Ranking 4 shapes of H₈⁷⁺

Shape I: Sites 1–8 are fixed in the xy plane at (0,0), (0,2), (0,4), (2,0), (2,2), (2,4), (3,1) and (3,3), with x in units of 0.35 and y in units of 0.35√3.
Shape II: Sites 1–8 are fixed in the xy plane at (0,1), (1,2), (3,2), (4,1), (6,1), (7,0), (9,0) and (10,1), with x in units of 0.35 and y in units of 0.35√3.
Shape III: Sites 1–8 are fixed in the xy plane at (0,3), (2,3), (3,2), (5,2), (6,1), (8,1), (9,0) and (11,0), with x in units of 0.35 and y in units of 0.35√3.
Shape IV: Sites 1–8 are fixed in the xy plane at (0,0), (0,2), (2,0), (2,2), (3,1), (5,1), (6,0) and (6,2), with x in units of 0.35 and y in units of 0.35√3.
Each site holds a proton. An electron in ℝ³ has H = −½Δ − Σ Zᵢ/rᵢ in atomic units, Zᵢ being the 8 charges and rᵢ its distances to them. How do I, II, III and IV rank by the ground energy E, and by E + U with the nuclear repulsion U?

Bounds are rounded outwards (lower ones down, upper ones up). Differences and the percentage come from the printed bounds.

First, each one's point group, its repulsion, and the upper bound from an atomic orbital exp(−Zᵢrᵢ) on the best site:
I (C₂v): U = 7/0.7 + 9/√1.47 + 4/1.4 + 2/√3.43 + 2/2.1 + 2/√5.88 + 2/√6.37 is in [23.9297, 23.9298]. Site 5 feels the potential 3/0.7 + 2/1.21 + 2/1.4 ≈ 7.37, and gives E ≤ −5.53.
II (C₂h): U = 7/0.7 + 6/√1.47 + 2/1.4 + 3/√3.43 + 2/2.1 + 2/√5.88 + 2/√6.37 + 1/√9.31 + 2/√10.29 + 1/3.5 is in [21.8036, 21.8037]. Site 4 feels the potential 2/0.7 + 2/1.21 + 1/1.4 + 1/1.85 + 1/2.1 ≈ 6.24, and gives E ≤ −5.05.
III (C₂h): U = 7/0.7 + 6/√1.47 + 5/√3.43 + 4/√5.88 + 3/√9.31 + 2/√13.23 + 1/√18.13 is in [21.0659, 21.0660]. Site 4 feels the potential 2/0.7 + 2/1.21 + 2/1.85 + 1/2.42 ≈ 6.00, and gives E ≤ −4.89.
IV (C₂v): U = 7/0.7 + 9/√1.47 + 4/1.4 + 4/√3.43 + 2/2.1 + 2/√5.88 is in [24.2171, 24.2172]. Site 5 feels the potential 3/0.7 + 4/1.21 ≈ 7.59, and gives E ≤ −5.64.

By Lieb's monotonicity theorem, E can't fall if none of the 28 distances shrinks.
E(II) ≤ E(III): going from one to the other stretches R₁₄ from 1.4 to 1.85, R₁₅ from 2.1 to 2.42, R₁₆ from 2.52 to 3.05, R₁₇ from 3.21 to 3.64, R₁₈ from 3.5 to 4.26, R₂₈ from 3.21 to 3.64 and 3 more.

Write E = −k²/2. Relative to −½Δ + k²/2, each k/rᵢ has the eigenvalue 1/n on the nth shell of Sturmians (hydrogen orbitals with exponent k) about its site. Raising these to 1/(N+1) past shell N can only strengthen the attraction, and dropping them only weaken it, so finite matrices enclose E (Birman–Schwinger). The table has these enclosures, and how many of the 6 pairs they order.
N | I | II | III | IV | by E | by E+U | time
2 | [−7.82, −4.95] | [−7.51, −4.24] | [−7.45, −4.05] | [−7.90, −5.07] | 0 | 0 | 70 ms
4 | [−7.09, −6.74] | [−6.44, −5.77] | [−6.28, −5.46] | [−7.25, −6.97] | 4 | 4 | 90 ms
6 | [−7.042, −6.993] | [−6.33, −6.20] | [−6.14, −5.95] | [−7.217, −7.175] | 6 | 6 | 0.3 s
8 | [−7.035, −7.017] | [−6.309, −6.274] | [−6.110, −6.059] | [−7.210, −7.195] | 6 | 6 | 0.6 s
12 | [−7.0308, −7.0258] | [−6.3025, −6.2948] | [−6.101, −6.090] | [−7.2065, −7.2020] | 6 | 6 | 6.1 s

With the best bounds above, the differences in E are I − IV in [0.1712, 0.1807], II − I in [0.723, 0.736] and III − II in [0.193, 0.213]. So IV < I < II < III. The widest enclosure is 1.0% of the least difference between IV and III, 1.101. The differences in E + U are II − III in [0.525, 0.544], I − II in [1.390, 1.403] and IV − I in [0.1066, 0.1163]. So III < II < I < IV.